Periodic minorants for the fluxonium potential 4φ² − 16 cos φ − 1.6 cos 2φ

A Josephson junction shunted by an inductor, at zero flux, has H = 4n² + V in units of its charging energy, with V = 4φ² − 16 cos φ − 1.6 cos 2φ. Here n = −i d/dφ, and φ runs over the whole line. Bound the two lowest levels, E₀ and E₁.

Bounds, including those on π² and E₁ − E₀, are rounded outwards (lower ones down, upper ones up). Gaps come from the printed numbers.

Replacing the cosines by −17.6 leaves an oscillator of frequency 8, so E₀ ≥ −13.60 and E₁ ≥ −5.60. To do better, take a whole number M, put z = cos(φ/M), and keep the first J of the positive terms in φ² = M²[2(1 − z) + (1/3)(1 − z)² + (4/45)(1 − z)³ + …], for |φ| ≤ πM. Neumann cuts at ±πM only lower the levels, so in each parity the lesser of the inner level and the least V outside is a lower bound. With M = 2, V > 139.2 outside, as π² > 9.8, and J = 1 gives V ≥ −12.8z⁴ − 19.2z² − 32z + 46.4 inside. The inner problem's lowest even and odd states ψ have the sign of a factor G, so μₜ = ∫zᵗGψ dφ are moments of a positive measure (Handy and Bessis). Write (H − E)Gh(z) = GR, with primes for d/dz. Then ∫GRψ dφ = 0 is their recursion.
For E₀, with G = 1 and μ₀ = 1:
  R = (z² − 1)h″ + zh′ + (−12.8z⁴ − 19.2z² − 32z + 46.4 − E)h
  −12.8μₜ₊₄ − 19.2μₜ₊₂ − 32μₜ₊₁ + [0.2(5t² + 232) − E]μₜ − t(t − 1)μₜ₋₂ = 0
  μ₄ = (232 − 5E − 160μ₁ − 96μ₂)/64
  μ₅ = (237μ₁ − 5Eμ₁ − 160μ₂ − 96μ₃)/64
  μ₆ = (−716 + 15E + 480μ₁ + 792μ₂ − 10Eμ₂ − 320μ₃)/128
At E = −11,
  h = z⁴ − 2.4z³ + 2.3z² − 1.05z + 0.2028
  h′ = 4z³ − 7.2z² + 4.6z − 1.05
  h″ = 12z² − 14.4z + 4.6
  R = −12.8z⁸ + 30.72z⁷ − 48.64z⁶ + 27.52z⁵ + 103.44416z⁴ − 212.8z³ + 158.92624z² − 53.4096z + 7.04072
R is positive for −1 < z < 1. As h > 0 too, the local energy E + R/h exceeds E, and E₀ > −11 (Barta).
For E₁, with G = sin(φ/4) and μ₀ = 1:
  R = (z² − 1)h″ + (2z + 1)h′ + (−12.8z⁴ − 19.2z² − 32z + 46.65 − E)h
  −12.8μₜ₊₄ − 19.2μₜ₊₂ − 32μₜ₊₁ + [0.05(20t² + 20t + 933) − E]μₜ + tμₜ₋₁ − t(t − 1)μₜ₋₂ = 0
  μ₄ = (933 − 20E − 640μ₁ − 384μ₂)/256
  μ₅ = (20 + 973μ₁ − 20Eμ₁ − 640μ₂ − 384μ₃)/256
  μ₆ = (−2879 + 60E + 2000μ₁ + 3258μ₂ − 40Eμ₂ − 1280μ₃)/512
At E = 3.8,
  h = z⁸ − 2z⁷ + 1.5z⁶ − 0.3z⁵ + 0.1z⁴ − 0.2z³ + 0.17z² − 0.058z + 0.0117
  h′ = 8z⁷ − 14z⁶ + 9z⁵ − 1.5z⁴ + 0.4z³ − 0.6z² + 0.34z − 0.058
  h″ = 56z⁶ − 84z⁵ + 45z⁴ − 6z³ + 1.2z² − 1.2z + 0.34
  R = −12.8z¹² + 25.6z¹¹ − 38.4z¹⁰ + 10.24z⁹ + 148.77z⁸ − 229.38z⁷ + 62.779z⁶ + 72.5274z⁵ − 37.22876z⁴ − 8.8964z³ + 8.13586z² − 1.4357z + 0.103345
R is positive for −1 < z < 1, with minimum 0.0012 at z ≈ 0.859. Also h > 0, so E₁ > 3.8.

The table has the best bounds found for other M and J too, each with an exactly checked h. Diagonalization guides the choice of M, E and the highest moment, and the times leave out the lower orders run first. The gap is from E₀'s lower bound to its best upper bound, which is given below, relative to E₁ − E₀ ≈ 14.3.

M | J | highest moment in either parity | E₀ ≥ | E₁ ≥ | gap | seconds
2 | 1 | 16 | −10.157 | 3.99 | 0.0014 | 0.3
2 | 2 | 20 | −10.13726 | 4.1074 | 6.7×10⁻⁵ | 0.5
3 | 1 | 24 | −10.1454 | 4.064 | 6.4×10⁻⁴ | 0.6
3 | 3 | 32 | −10.1363049 | 4.115503 | 5.2×10⁻⁷ | 1
4 | 4 | 40 | −10.13629815 | 4.11558681 | 4.3×10⁻⁸ | 3
5 | 8 | 40 | −10.136297574 | 4.11558675 | 2.8×10⁻⁹ | 4

For M = 3 and J = 3 the potential is −51.2z⁶ + 76.8z⁴ − 67.2z³ − 7.2z² − 57.6z + 88.8. Moments up to z⁸, z¹², z¹⁶, z²⁰, z²⁴ and z³² give E₀ ≥ −13.1, −10.34, −10.1448, −10.13661, −10.136314 and −10.1363049.

From above, a Gaussian of variance v, and φ times it, have the energies
  1/v + 4v − 16 exp(−0.5v) − 1.6 exp(−2v)
  3/v + 12v − 16(1 − v) exp(−0.5v) − 1.6(1 − 4v) exp(−2v)

oscillator states of each parity | v | E₀ ≤ | E₁ ≤
1 | 0.3 | −10.116 | 4.136
4 | 0.3 | −10.136287 | 4.115654
12 | 0.3 | −10.136297534 | 4.11558746
45 | 0.2 | −10.136297534 | 4.11558746

So the best bounds put the transition energy E₁ − E₀ in [14.251884344, 14.251885034].